Pairing of 10 active neutrons in orbits of a spherical Nilsson potential: quasi-spin bounds

Above a frozen core, the model keeps six levels (1f7/2, 0h9/2, 2p3/2, 0i13/2, 1f5/2, 2p1/2) at ε = 0, 1.3, 2.6, 2.7, 3.4, 4.1 MeV, with room for 4, 5, 2, 7, 3, 1 time-reversed pairs. Of the 10 neutrons, one in 2p3/2 and one in 0i13/2 stay unpaired (seniority 2), and their fixed energy 5.3 is left out. With p_j pairs in level j, and S₊ = Σ S_j₊ creating a pair in any state,
H = 2.6 p₂ + 5.2 p₃ + 5.4 p₄ + 6.8 p₅ + 8.2 p₆ − G S₊S₋, G = 1 MeV.
Bound the lowest energy E in this sector.

Bounds are rounded outwards (lower ones down, upper ones up), and the terms that go into them to the safe side. Gaps come from the printed numbers, unless stated otherwise.

Blocking leaves Ω = 4, 5, 1, 6, 3, 1 places for 4 pairs. The levels are quasi-spins 2, 5/2, 1/2, 3, 3/2, 1/2, with S_j₊S_j₋ = p_j(Ω_j − p_j + 1). The Fermi sea p = (4, 0, 0, 0, 0, 0) gives E ≤ 0 − 1·(4·1) = −4. The total quasi-spin is ≤ 10, so its Casimir gives S₊S₋ ≤ 4·17 = 68 and E ≥ 0 − 1·68 = −68. The state φ that attains 68 fills each level to 1/5, and has energy (1/5)·79.2 − 68 ≤ −52.1.

Cauchy–Schwarz. With weights w = 0.224, 0.251, 0.054, 0.274, 0.15, 0.047 of sum 1, S₊S₋ ≤ Σ S_j₊S_j₋/w_j, so H ≥ Σ f_j(p_j) with convex f_j:
f₁ = −(1/0.224) p(5 − p), increments −17.9, −8.9, 0, 8.9
f₂ = 2.6 p − (1/0.251) p(6 − p), increments −17.3, −9.4, −1.4, 6.6, 14.6
f₃ = 5.2 p − (1/0.054) p(2 − p), increments −13.3
f₄ = 5.4 p − (1/0.274) p(7 − p), increments −16.5, −9.2, −1.9, 5.4, 12.7, 20.0
f₅ = 6.8 p − (1/0.15) p(4 − p), increments −13.2, 0.1, 13.5
f₆ = 8.2 p − (1/0.047) p(2 − p), increments −13.1
The 4 smallest increments end at −13.3 (next: −13.2) and give p = (1, 1, 1, 1, 0, 0), so E ≥ −17.86 − 17.33 − 13.32 − 16.5 + 0 + 0 ≥ −65.1.

Pair vibrations (RPA). Close the lowest level, with four pairs and energy 0. Let b = S_j₋/√Ω_j above and S_j₊/√Ω_j below. Then b†b is at most the number of excitations and [b, b†] ≤ 1, so Bogoliubov's sum of squares for true bosons, if stable, still bounds H from below. Give the bosons the coupling 0.1, and bound the other 0.9 of G by the Casimir. The modes solve
4/z + 5/(2.6 − z) + 1/(5.2 − z) + 6/(5.4 − z) + 3/(6.8 − z) + 1/(8.2 − z) = 1/0.1.
At z = 0.79 the left side is at most 5.064 + 2.763 + 0.227 + 1.302 + 0.500 + 0.135 < 1/0.1, so this chemical potential is stable, and the root below that is ≤ 0.79. Its shift from the closed level gives the zero-point energy, so E ≥ 0 − (0.79 − 0) − 0.9·68 ≥ −62.0.

Two-level pieces. Write H as a sum of five pieces, each with one step of the spectrum and a share of G, so that E is at least the sum of their minima. With q pairs above level k, a piece is tridiagonal in q, for two quasi-spins that Perron–Frobenius makes maximal.
k | piece | quasi-spins | q | lowest ≥
1 | 2.6 q − 0.37 S₊S₋ | 2, 8 | 0 to 4 | −17.403
2 | 2.6 q − 0.42 S₊S₋ | 9/2, 11/2 | 0 to 4 | −23.518
3 | 0.2 q − 0.03 S₊S₋ | 5, 5 | 0 to 4 | −1.696
4 | 1.4 q − 0.14 S₊S₋ | 8, 2 | 0 to 4 | −8.707
5 | 1.4 q − 0.04 S₊S₋ | 19/2, 1/2 | 0 to 1 | −2.613
Piece 1 has diagonal (−1.48, −5.54, −8.12, −9.22, −8.84) and off-diagonal −0.37·(8, √180, √252, √208). Shifted by 17.403, its pivots are 15.9, 11.3, 7.10, 3.33, 0.0049 > 0.
Piece 2 has diagonal (−10.08, −10.84, −9.92, −7.32, −3.04) and off-diagonal −0.42·(√264, √420, √432, √288). Shifted by 23.518, its pivots are 13.4, 9.21, 5.56, 2.48, 0.0086 > 0.
Piece 5 has diagonal (−2.56, −0.68) and off-diagonal −0.04·(8). Shifted by 2.613, its pivots are 0.0530, 0.00092 > 0.
Summing all five, E ≥ −53.94.

Barta. No off-diagonal element of H is positive, so E is at least the least local energy Hψ/ψ of any ψ > 0. With the amplitude Π x_j^p_j on each placement of the 4 pairs, Hψ/ψ = Σ 2ε_j p_j − G[4 + (Σ p_j/x_j)(Σ (Ω_j − p_j) x_j)]. For x = 1, 0.8629, 0.7589, 0.752, 0.7064, 0.6663, the five lowest of the 84 fillings p and the highest are
(0, 4, 0, 0, 0, 0): 10.4 − 1·(4 + 4.63554·12.9193) ≥ −53.488
(0, 0, 0, 0, 3, 1): 28.6 − 1·(4 + 5.747712·13.5854) ≥ −53.485
(4, 0, 0, 0, 0, 0): 0 − 1·(4 + 4·12.3709) ≥ −53.484
(0, 0, 0, 1, 3, 0): 25.8 − 1·(4 + 5.57668·13.4997) ≥ −53.484
(0, 0, 1, 0, 3, 0): 25.6 − 1·(4 + 5.56459·13.4928) ≥ −53.482
(2, 0, 0, 0, 1, 1): 15 − 1·(4 + 4.91646·12.9982) ≥ −52.906
So E ≥ −53.488.

The projected BCS state (S₁₊ + 0.87 S₂₊ + 0.76 S₃₊ + 0.76 S₄₊ + 0.71 S₅₊ + 0.67 S₆₊)⁴|blocked⟩/4! has a squared norm of about 1071, the t⁴ coefficient of (1 + t)⁴ (1 + 0.7569 t)⁵ (1 + 0.5776 t) (1 + 0.5776 t)⁶ (1 + 0.5041 t)³ (1 + 0.4489 t). It has ⟨p⟩ ≈ 1.09, 1.09, 0.174, 1.04, 0.462, 0.139 and, from unrounded values, Σ 2ε_j⟨p_j⟩ ≤ 13.651 and ⟨S₊S₋⟩ ≥ 66.9125, so E ≤ 13.651 − 1·66.9125 ≤ −53.261. Barta's least and greatest local energies Hψ/ψ for a converged ψ > 0 (84 components, 20 ms) give −53.263 ≤ E ≤ −53.262, with ⟨p⟩ ≈ 1.10, 1.09, 0.175, 1.04, 0.462, 0.138. That upper bound is a gain of 49.262 MeV on the sea, of which this projected state misses 0.0020%.

The column G = 1 gives the gap from each lower bound above to −53.262, as a share of that gain. The other two use their own gains, and retuned, unrounded bounds.
method | G = 0.25 | G = 1 | G = 4 | time
Casimir | 245% | 30% | 6.5% | <1 ms
Cauchy–Schwarz | 40% | 24% | 20% | 60 ms
bosons | 84% | 18% | 3.9% | 0.1 s
two-level pieces | 30% | 1.4% | 0.077% | 0.1 s
Barta | 20% | 0.46% | 0.021% | 40 ms